The order of the levels of a Jaffe halo

In the continuum in three dimensions, H = −½∇² + V(r) (ħ = 1, unit mass), with V(r) = −10 ln(1 + 1/r). A level's label starts with its number of radial nodes plus one. In what order do the lowest levels come, and how short a proof does each step have?

Bounds are rounded outwards (lower ones down, upper ones up), and each staircase's heights away from the curve that it bounds, sometimes with an extra margin. Gaps between levels come from the printed numbers.

At a fixed energy ε, w = √r times the radial function obeys w″ = Qw in the variable ln r, with Q = (ℓ + ½)² + 2r²(V − ε). By Sturm's theorem its zeros count the sector's levels below ε, and raising Q can only remove zeros. So a staircase above Q can prove that one level is below ε, and a staircase below Q that the next is above. The table lists consecutive levels from a validated integration, with the running number of states, not counting spin. It then gives the gap to the next level, between the middles of their intervals and relative to the lower one's binding energy, a separating ε, and the fewest steps found for the two staircases, with at most 60 each and round radii.

level | E between | states | gap | ε | steps
1s | −8.353 and −8.352 | 1 | 44% | −5.8 | 5 + 3
1p | −4.692 and −4.691 | 4 | 15% | −4.3 | 11 + 20
2s | −3.981 and −3.980 | 5 | 25% | −3.3 | 10 + 4
1d | −2.985 and −2.984 | 10 | 9.4% | −2.9 | 25 + 17
2p | −2.705 and −2.704 | 13 | 12% | −2.61 | 39 + 23
3s | −2.382 and −2.381 | 14 | 14% | −2.14 | 22 + 8
1f | −2.043 and −2.042 | 21 | 6.2% | −1.98 | 19 + 33
2d | −1.917 and −1.916 | 26 | 7.7% | −1.84 | 30 + 43
3p | −1.769 and −1.768 | 29 | – | – | –

Two of these pairs of staircases are written out below. On a step of height ±k², let a be k times its length in ln r. Then y = w′/w becomes k(y + k tanh a)/(k + y tanh a) for +k², and k(y − k tan a)/(k + y tan a) for −k². A finite first step starts w at y = k, and the last step adds a zero if it's entered with y < −k. A wall is an infinitely high step, which starts w at zero or ends the count. Each row gives the radius where a step ends, its height (proved in interval arithmetic), a, the new y and the zeros so far. The proof itself uses unrounded a and y.

For 1p < −4.3, Q = 2.25 + 8.6r² − 20r² ln(1/r + 1), and a staircase above Q must give at least one zero:
r | height | a | y | zeros
0.265 | 2.26 | – | 1.503 | 0
0.4 | 0.66 | 0.3345 | 1.106 | 0
0.52 | −0.38 | 0.1617 | 0.7775 | 0
0.65 | −1.22 | 0.2465 | 0.4244 | 0
0.81 | −1.98 | 0.3097 | −0.02352 | 0
1.25 | −2.65 | 0.7063 | −1.430 | 0
1.45 | −1.72 | 0.1947 | −2.151 | 0
1.7 | 0.37 | 0.09676 | −3.175 | 0
2.05 | 5 | 0.4186 | −5.227 | 0
2.75 | 20.38 | 1.326 | 247.4 | 1
∞ | wall | – | – | 1

For 2s > −4.3, Q = 0.25 + 8.6r² − 20r² ln(1/r + 1), and a staircase below Q must give at most one zero:
r | height | a | y | zeros
0.031 | 0.19 | – | 0.4359 | 0
0.058 | 0.08 | 0.1772 | 0.3822 | 0
0.085 | −0.06 | 0.09362 | 0.3133 | 0
0.115 | −0.24 | 0.1481 | 0.2193 | 0
0.145 | −0.44 | 0.1538 | 0.1108 | 0
0.175 | −0.66 | 0.1528 | −0.01398 | 0
0.21 | −0.92 | 0.1749 | −0.1839 | 0
0.245 | −1.19 | 0.1682 | −0.3800 | 0
0.285 | −1.5 | 0.1852 | −0.6471 | 0
0.33 | −1.85 | 0.1994 | −1.020 | 0
0.39 | −2.31 | 0.2539 | −1.713 | 0
0.5 | −3.1 | 0.4375 | −4.653 | 0
1.35 | −5.03 | 2.228 | −0.4726 | 1
1.5 | −4.29 | 0.2182 | −0.9816 | 1
1.65 | −3.39 | 0.1755 | −1.445 | 1
1.85 | −2.14 | 0.1674 | −2.030 | 1
2.05 | 0.1 | 0.03246 | −2.552 | 1
2.3 | 2.99 | 0.1990 | −3.115 | 1
2.7 | 7.54 | 0.4403 | −3.731 | 1
∞ | 17 | – | k ≈ 4.123 | 1

For 3s < −2.14, Q = 0.25 + 4.28r² − 20r² ln(1/r + 1), and a staircase above Q must give at least three zeros:
r | height | a | y | zeros
0.054 | 0.3 | – | 0.5477 | 0
0.089 | 0.1 | 0.1580 | 0.4698 | 0
0.13 | −0.1 | 0.1198 | 0.3662 | 0
0.17 | −0.4 | 0.1697 | 0.2346 | 0
0.21 | −0.7 | 0.1768 | 0.08105 | 0
0.255 | −1.1 | 0.2036 | −0.1334 | 0
0.3 | −1.5 | 0.1990 | −0.3890 | 0
0.36 | −2 | 0.2578 | −0.8215 | 0
0.43 | −2.6 | 0.2865 | −1.526 | 0
0.8 | −3.4 | 1.145 | 6.791 | 1
0.97 | −7.3 | 0.5206 | 2.147 | 1
1.1 | −9 | 0.3773 | 0.7466 | 1
1.25 | −10.2 | 0.4083 | −0.5766 | 1
1.65 | −11.4 | 0.9374 | −6.743 | 1
2.85 | −13.8 | 2.030 | 0.1637 | 2
3.2 | −11.6 | 0.3945 | −1.230 | 2
3.5 | −8.8 | 0.2658 | −2.297 | 2
3.8 | −5.4 | 0.1911 | −3.395 | 2
4.2 | 0.5 | 0.07077 | −5.063 | 2
4.8 | 11.7 | 0.4567 | −9.802 | 2
6.6 | 63.8 | 2.544 | 9.017 | 3
∞ | wall | – | – | 3

For 1f > −2.14, Q = 12.25 + 4.28r² − 20r² ln(1/r + 1), and a staircase below Q must give no zeros:
r | height | a | y | zeros
0.93 | 3.32 | – | 1.822 | 0
1.2 | 0.95 | 0.2484 | 1.415 | 0
1.45 | −0.81 | 0.1703 | 0.9922 | 0
1.75 | −2.33 | 0.2870 | 0.4544 | 0
3 | −3.32 | 0.9821 | −1.656 | 0
3.5 | −1.02 | 0.1557 | −2.444 | 0
4.3 | 3.1 | 0.3624 | −3.537 | 0
∞ | 14.06 | – | k ≈ 3.750 | 0